Ground-state bootstrap of a ring of quartic oscillators with one diagonal

On the whole of ℝ⁴, with ħ = 1, H = 0.5p_x² + 0.5p_y² + 0.5p_z² + p_w² + V and
  V = 0.5(x² + y² + z² + w²) + (x⁴ + y⁴ + z⁴ + w⁴) + 3(x²z² + y²z²) + 3[(x − w)² + (x − y)² + (z − w)²].
Bound the ground energy E₀ on both sides.

Bounds, including derived ones, are rounded outwards (lower ones down, upper ones up). Widths, growth factors and percentages come from the printed numbers, and keep two significant digits.

Expanded, V = x⁴ + 3x²z² + y⁴ + 3y²z² + z⁴ + w⁴ + 6.5x² − 6xy − 6xw + 3.5y² + 3.5z² − 6zw + 6.5w². The ground state is invariant under (x, y, z, w) → (−x, −y, −z, −w). The partial derivatives of V are
  V_x = 4x³ + 6xz² + 13x − 6y − 6w
  V_y = 4y³ + 6yz² − 6x + 7y
  V_z = 6x²z + 6y²z + 4z³ + 7z − 6w
  V_w = 4w³ − 6x − 6z + 13w
Stationarity, ⟨[H, O]⟩ = 0, gives
  O = xp_x: ⟨p_x²⟩ = 4⟨x⁴⟩ + 6⟨x²z²⟩ + 13⟨x²⟩ − 6⟨xy⟩ − 6⟨xw⟩
  O = yp_y: ⟨p_y²⟩ = 4⟨y⁴⟩ + 6⟨y²z²⟩ − 6⟨xy⟩ + 7⟨y²⟩
  O = zp_z: ⟨p_z²⟩ = 6⟨x²z²⟩ + 6⟨y²z²⟩ + 4⟨z⁴⟩ + 7⟨z²⟩ − 6⟨zw⟩
  O = wp_w: ⟨p_w²⟩ = 2⟨w⁴⟩ − 3⟨xw⟩ − 3⟨zw⟩ + 6.5⟨w²⟩
  O = xp_y − yp_x: −4⟨x³y⟩ + 4⟨xy³⟩ − 6⟨x²⟩ − 6⟨xy⟩ + 6⟨y²⟩ + 6⟨yw⟩ = 0
  O = xp_z − zp_x: 2⟨x³z⟩ + 6⟨xy²z⟩ − 2⟨xz³⟩ − 6⟨xz⟩ − 6⟨xw⟩ + 6⟨yz⟩ + 6⟨zw⟩ = 0
So E₀ = ⟨ε⟩, with ε = 3x⁴ + 9x²z² + 3y⁴ + 9y²z² + 3z⁴ + 3w⁴ + 13x² − 12xy − 12xw + 7y² + 7z² − 12zw + 13w².

Every state has ⟨O†O⟩ ≥ 0, and the ground state also has ⟨O†[H, O]⟩ ≥ 0, as O cannot lower its energy. For O = ∂_x + W, with a polynomial W, these are ⟨P⟩ ≥ 0 and ⟨N⟩ ≥ 0, where
  P = xV_x + W² − W_x, N = ½V_xx − 2WV_x + 0.5W_x² + 0.5W_y² + 0.5W_z² + W_w², and likewise in the other variables, with their own ⟨p²⟩ from above as the first term of P.

From below:
  O = ∂_x + 3.5x − y − 0.2z − 0.7w: P₁ = 4x⁴ + 6x²z² + 25.25x² − 13xy − 1.4xz − 10.9xw + y² + 0.4yz + 1.4yw + 0.04z² + 0.28zw + 0.49w² − 3.5
  O = ∂_y − x + 2.7y − 0.1w: P₂ = 4y⁴ + 6y²z² + x² − 11.4xy + 0.2xw + 14.29y² − 0.54yw + 0.01w² − 2.7
  O = ∂_z − 0.2x + 2.8z − 0.8w: P₃ = 6x²z² + 6y²z² + 4z⁴ + 0.04x² − 1.12xz + 0.32xw + 14.84z² − 10.48zw + 0.64w² − 2.8
  O = ∂_w − 0.7x − 0.1y − 0.8z + 2.5w: P₄ = 2w⁴ + 0.49x² + 0.14xy + 1.12xz − 6.5xw + 0.01y² + 0.16yz − 0.5yw + 0.64z² − 7zw + 12.75w² − 2.5
  ε − 0.5P₁ − 0.5P₂ − 0.5P₃ − P₄ = x⁴ + 3x²z² + y⁴ + 3y²z² + z⁴ + w⁴ − 0.635x² + 0.06xy + 0.14xz − 0.31xw − 0.655y² − 0.36yz + 0.07yw − 1.08z² + 0.1zw − 0.32w² + 7
This is 6.6 plus a sum of squares, whose exact Gram matrix has size 11.
Hence E₀ ≥ 6.6.

From above:
  O = ∂_x + 4.21x − 0.012y + 0.193z − 0.229w: N₅ = −33.68x⁴ + 0.096x³y − 1.544x³z + 1.832x³w − 50.52x²z² + 0.144xyz² − 2.316xz³ + 2.748xz²w − 103.46x² + 50.832xy − 5.018xz + 56.474xw − 0.144y² + 2.316yz − 2.892yw + 3z² + 2.316zw − 2.748w² + 15.4331875
  O = ∂_y − 0.012x + 3.5y + 0.043z + 0.059w: N₆ = 0.096xy³ + 0.144xyz² − 28y⁴ − 0.344y³z − 0.472y³w − 42y²z² − 0.516yz³ − 0.708yz²w − 0.144x² + 42.168xy + 0.516xz + 0.708xw − 43y² − 0.602yz − 0.826yw + 3z² + 9.6294775
  O = ∂_z + 0.193x + 0.043y + 3.69z − 0.243w: N₇ = −2.316x³z − 0.516x²yz − 44.28x²z² + 2.916x²zw − 2.316xy²z − 1.544xz³ − 0.516y³z − 44.28y²z² + 2.916y²zw − 0.344yz³ − 29.52z⁴ + 1.944z³w + 3x² − 2.702xz + 2.316xw + 3y² − 0.602yz + 0.516yw − 45.66z² + 47.682zw − 2.916w² + 10.386648
  O = ∂_w − 0.229x + 0.059y − 0.243z + 2.89w: N₈ = 1.832xw³ − 0.472yw³ + 1.944zw³ − 23.12w⁴ − 2.748x² + 0.708xy − 5.664xz + 40.634xw + 0.708yz − 1.534yw − 2.916z² + 40.998zw − 69.14w² + 14.9095855
  −ε − 0.13N₅ − 0.15N₆ − 0.15N₇ − 0.19N₈ = 1.3784x⁴ − 0.01248x³y + 0.54812x³z − 0.23816x³w + 0.0774x²yz + 4.2096x²z² − 0.4374x²zw − 0.0144xy³ + 0.3474xy²z − 0.04032xyz² + 0.53268xz³ − 0.35724xz²w − 0.34808xw³ + 1.2y⁴ + 0.129y³z + 0.0708y³w + 3.942y²z² − 0.4374y²zw + 0.129yz³ + 0.1062yz²w + 0.08968yw³ + 1.428z⁴ − 0.2916z³w − 0.36936zw³ + 1.3928w⁴ + 0.54352x² − 1.06788xy + 2.0564xz − 3.51568xw − 0.98128y² − 0.255yz + 0.71392yw − 0.43696z² − 3.243zw + 0.93124w² − 7.841554445
This is −8.9 plus a sum of squares, whose exact Gram blocks have sizes 11 and 3.
Hence E₀ ≤ 8.9.

Give weight 1 to x, y, z and w and weight 2 to each momentum. Both conditions, for all O up to a total weight, and stationarity, for products of two such O, form a semidefinite program in the moments. Its least and greatest ⟨H⟩ bound E₀, and its duals are checked exactly. The width between the bounds is relative to the zero-point energy, E₀ − min V ≈ 7.12.

constraints | free moments | lower | upper | width | seconds
⟨V⟩ with position moments only | 45 | 0 | none | — | 0.05
weight 2, without ⟨O†[H, O]⟩ ≥ 0 | 39 | 6.73 | none | — | 0.06
weight 2 (19 operators) | 39 | 6.73 | 7.71 | 0.14 | 0.1
weight 3 (55 operators) | 143 | 7.12119 | 7.140 | 0.0026 | 3

Trial states give E₀ ≤ 7.484 (Hartree product) and E₀ ≤ 7.12211 (15 oscillator states a variable). The bootstrap's upper bound passes the first at weight 3.

With constraints left out at weight 3, each bound's distance from the opposite end of the best interval, [7.12119, 7.12211], grows by the factor in brackets:

restriction | lower | upper
no O above weight 2 mixes three variables | 7.1210 (×1.2) | 7.140 (×1.0)
⟨O†[H, O]⟩ ≥ 0 only to weight 2, stationarity kept | 6.73 (×430) | 7.71 (×31)
⟨O†O⟩ only to weight 2 | 6.73 (×430) | 7.71 (×31)
no O of weight 3 acts on x | 7.061 (×66) | 7.211 (×4.8)
no O of weight 3 acts on y | 7.035 (×95) | 7.26 (×7.4)

The same constraints bound other means. The further columns are uncertified.

mean of | certified at weight 3 | a loose optimum at weight 2, without ⟨O†[H, O]⟩ ≥ 0 | Hartree product state
x² | [0.1520, 0.1539] | 0.18 | 0.13
y² | [0.1774, 0.1800] | 0.21 | 0.16
z² | [0.1696, 0.1724] | 0.20 | 0.15
w² | [0.2094, 0.2113] | 0.24 | 0.18
xy | [0.0455, 0.0476] | 0.067 | 0 within 10⁻⁴
zw | [0.0485, 0.0507] | 0.072 | 0 within 10⁻⁴
yw | [0.0176, 0.0195] | 0.033 | 0 within 10⁻⁴
x⁴ | [0.0681, 0.0710] | 0.054 | 0.048
p_x² | [1.8746, 1.8807] | 1.74 | 1.96

O = 0.94x + y + 0.65z + 0.36w − 0.05x³ has zero mean, ⟨O[H, O]⟩ ≤ 1.262 and ⟨O²⟩ ≥ 0.5793, so E₁ − E₀ ≤ 2.179 (diagonalization gives 2.133). A Gaussian with variances 0.13, 0.16, 0.15 and 0.18 gives E₀ ≤ 7.488, above the best upper bound by 5.1% of the zero-point energy. The harmonic approximation min V + ½Σω, with min V ≈ 0 and ω ≈ 1.07, 2.17, 3.80, 5.72, gives 6.38, which is provably too low.